Sums of squares for the cluster–Ising chain in a field

Each site n ∈ ℤ has a spin ½, with Pauli matrices Xₙ, Yₙ, Zₙ, and

H = Σₙ [−XₙZₙ₊₁Xₙ₊₂ − XₙXₙ₊₁ + 1.5 Zₙ].

Bound the ground-state energy per site, e, by writing H as a constant plus squares.

Bounds are rounded outwards (lower ones down, upper ones up), but values after ≈ are rounded to the nearest. Gaps come from the printed numbers.

Term by term, e ≥ −3.5. Anticommuting terms do better: (−X₁Z₂X₃ − X₁X₂ + 1.5Z₁)² = 4.25, so e ≥ −√4.25 ≥ −2.062.

A square A†A has a nonnegative mean, and a Pauli string's lies in [−1, 1]. Write ≃ for equality once summed over translates.
A = 6 + 3Z₁ + 3Z₃ − 4X₁Z₂X₃ − 2Y₁Z₂Y₃ has A†A = 74 + 36Z₁ + 36Z₃ + 2Z₁Z₃ − 48X₁Z₂X₃ − 24Y₁Z₂Y₃ ≃ 74 + 72Z₁ + 2Z₁Z₃ − 48X₁Z₂X₃ − 24Y₁Z₂Y₃.
B = 8 + 2Z₂ + 4Z₃ − 2X₁X₂ − 4X₂X₃ − 2Y₂Y₃ + 2Y₃Y₄ − 4X₁Z₂X₃ + Y₂Z₃Y₄ has B†B = 129 + 32Z₂ + 64Z₃ − 32X₁X₂ − 64X₂X₃ − 32Y₂Y₃ + 32Y₃Y₄ − 64X₁Z₂X₃ + 16Y₂Z₃Y₄ ≃ 129 + 96Z₁ − 96X₁X₂ − 64X₁Z₂X₃ + 16Y₁Z₂Y₃.
The summand of H is then ≃ (1/144) A†A + (1/96) B†B − 535/288 − (1/72) Z₁Z₃, so e ≥ −535/288 − 1/72 = −539/288 ≈ −1.8715.

Matrix-product states of bond dimension χ give e ≤ −1.735 (χ = 2) and −1.796 (χ = 4 to 32). From its unrounded means, the best has ⟨A†A⟩ = 3.6 and ⟨B†B⟩ = 4.4. With their weights these contribute 0.025 + 0.046 = 0.071 to its excess of about 0.076 over −539/288, and the leftover strings the rest. The best product state found has −1.561, which puts the correlation energy at about 0.235. Gaps to −1.796 below are fractions of that.

A semidefinite program finds the best squares built from all strings, of limited length, in a window of sites, with leftover terms of H bounded by their size:

most factors | most sites spanned | window | strings | e ≥ | gap | time
1 | 1 | 4 | 13 | −2.703 | 386% | 0.02 s
1 | 1 | 12 | 37 | −2.684 | 378% | 0.03 s
2 | 2 | 4 | 40 | −1.861 | 28% | 0.02 s
2 | 2 | 10 | 112 | −1.821 | 11% | 0.1 s
2 | 3 | 6 | 100 | −1.831 | 15% | 0.1 s
3 | 3 | 4 | 112 | −1.861 | 28% | 0.08 s
3 | 3 | 6 | 208 | −1.829 | 14% | 0.7 s
2 | 3 | 10 | 184 | −1.813 | 7.2% | 0.5 s
3 | 3 | 8 | 304 | −1.814 | 7.7% | 3 s
3 | 4 | 6 | 397 | −1.829 | 14% | 3 s

So −1.813 ≤ e ≤ −1.796. The lower bound comes from the row (2, 3, 10), by a separate certificate that is not printed. The row (2, 3, 10) falls from −1.813 to −1.820 when the squares may not use Xₙ anywhere, −1.818 without Yₙ, −1.814 without XₙZₙ₊₁, −1.814 without ZₙXₙ₊₁, −1.814 without XₙYₙ₊₁, −1.814 without YₙXₙ₊₁, −1.814 without YₙYₙ₊₁ and −1.814 without XₙXₙ₊₁. Other strings, which it uses no more than these, were not tested.

uncertified mean | best row's optimum | trial state
XₙZₙ₊₁Xₙ₊₂ | 0.383 | 0.319
XₙXₙ₊₁ | 0.249 | 0.253
Zₙ | −0.787 | −0.817
ZₙZₙ₊₂ | 0.661 | 0.697
YₙZₙ₊₁Yₙ₊₂ | −0.104 | −0.094